Random pinning in a harmonic ruby lattice: the zero-point energy

Atoms of mass 1 on the infinite ruby lattice (the 3.4.6.4 tiling) have one displacement x each. A site has 2 hexagon bonds and 2 triangle bonds. A bond costs ½K(x_i − x_j)², with K = 4 (hexagon) and 1 (triangle), and each site has a tether 2x². Independently, with probability 1/3, each tether is removed.
Bound the quantum ground-state energy per atom, e, with ħ = 1.

Bounds and ranges, including those in percent, are rounded outwards (lower ends down, upper ends up). Gaps and other percentages come from the printed bounds.

Let ξ = 1 or 0 be the factor on a tether's stiffness, so that ξ_k = ⟨ξᵏ⟩ = 2/3 for every k ≥ 1. With D the force-constant matrix in mass-weighted coordinates, e = ½ tr √D per atom. This is 1.825691 to 1.825692 if every ξ = 1, and 1.491149 to 1.491197 if every ξ = 0. It is jointly concave in the ξ's and, as a trace norm, jointly convex in their square roots. By Jensen's inequality, the uniform crystal with ξ = 2/3 gives e ≤ 1.7255, and that with ξ = 4/9 = ⟨√ξ⟩² gives e ≥ 1.6538. Raising one ξ lowers D^(−1/2), and with it the slope of e in any other, so e is also concave in the probability. Two pure domains thus give e ≥ 2/3 × 1.825691 + 1/3 × 1.491149 ≥ 1.7141.

At most μ₀ = 1 mode per atom can have ω > 0. The moments μ_k = tr Dᵏ per atom are sums over closed walks on the atoms. Staying has the weight (10 + 4ξ)/m, and stepping along a bond −K/m. Using one tether j times brings a factor ξ_j:
μ₁ = 10 + 4ξ₁ = 38/3
μ₂ = 134 + 80ξ₁ + 16ξ₂ = 198
μ₃ = 2018 + 1608ξ₁ + 480ξ₂ + 64ξ₃ = 10358/3
μ₄ = 32182 + 32288ξ₁ + 11776ξ₂ + 1088ξ₁² + 2560ξ₃ + 256ξ₄ = 575270/9

Now 2e sums ω over the modes, and μ_k sums ω²ᵏ. By Hölder's inequality, e ≤ ½√(μ₀μ₁) ≤ 1.7796 and e ≥ ½√(μ₁³/μ₂) ≥ 1.6018. Polynomials that are nonnegative for ω ≥ 0 and have no odd power beyond ω, summed over the modes, do better:
(ω − 3)²(ω − 4)²(ω² + 14ω + 61) = ω⁶ − 62ω⁴ + 2245ω² − 8232ω + 8784 ≥ 0, so 16464e ≤ 8784μ₀ + 2245μ₁ − 62μ₂ + μ₃, or e ≤ 1.7249.
ω(ω − 3)²(ω − 4)²(61ω³ + 854ω² + 4309ω + 8232) = 61ω⁸ − 3194ω⁶ + 64621ω⁴ − 762480ω² + 1185408ω ≥ 0, so 2370816e ≥ 762480μ₁ − 64621μ₂ + 3194μ₃ − 61μ₄, or e ≥ 1.6837.

Such polynomials with n double roots need the moments up to μ_2n, and the best roots are Gauss nodes. The moments are exact, from an expansion in the fluctuations of ξ with the listed number of terms.
n | μ_2n/μ_(2n−1) | terms | e ≥ | e ≤ | gap/upper bound | seconds from n − 1 to n
2 | 18.5 | 22 | 1.6975 | 1.7227 | 1.5% | 0.002
3 | 19.7 | 70 | 1.7120 | 1.7186 | 0.38% | 0.003
4 | 20.3 | 210 | 1.71635 | 1.71779 | 0.084% | 0.004
5 | 20.7 | 609 | 1.71720 | 1.71768 | 0.028% | 0.005
6 | 21.0 | 1727 | 1.717507 | 1.717645 | 0.0080% | 0.01
8 | 21.5 | 13283 | 1.717621 | 1.717636 | 0.00087% | 0.08
9 | 21.6 | 36323 | 1.717629 | 1.717635 | 0.00035% | 0.3
In all, 1.717629 ≤ e ≤ 1.717635.

The random mixture lies 0.200% to 0.202% above two pure domains. At other probabilities, with n = 12:
probability | μ₁ | μ₂ | e ≥ | e ≤ | excess over domains
0.1 | 13.6 | 220.4 | 1.793516 | 1.793517 | 0.071% to 0.072%
0.25 | 13 | 206 | 1.744873 | 1.744874 | 0.161% to 0.162%
0.5 | 12 | 182 | 1.662629 | 1.662632 | 0.252% to 0.254%
0.75 | 11 | 158 | 1.578485 | 1.578506 | 0.232% to 0.237%
0.9 | 10.4 | 143.6 | 1.526604 | 1.526720 | 0.12% to 0.14%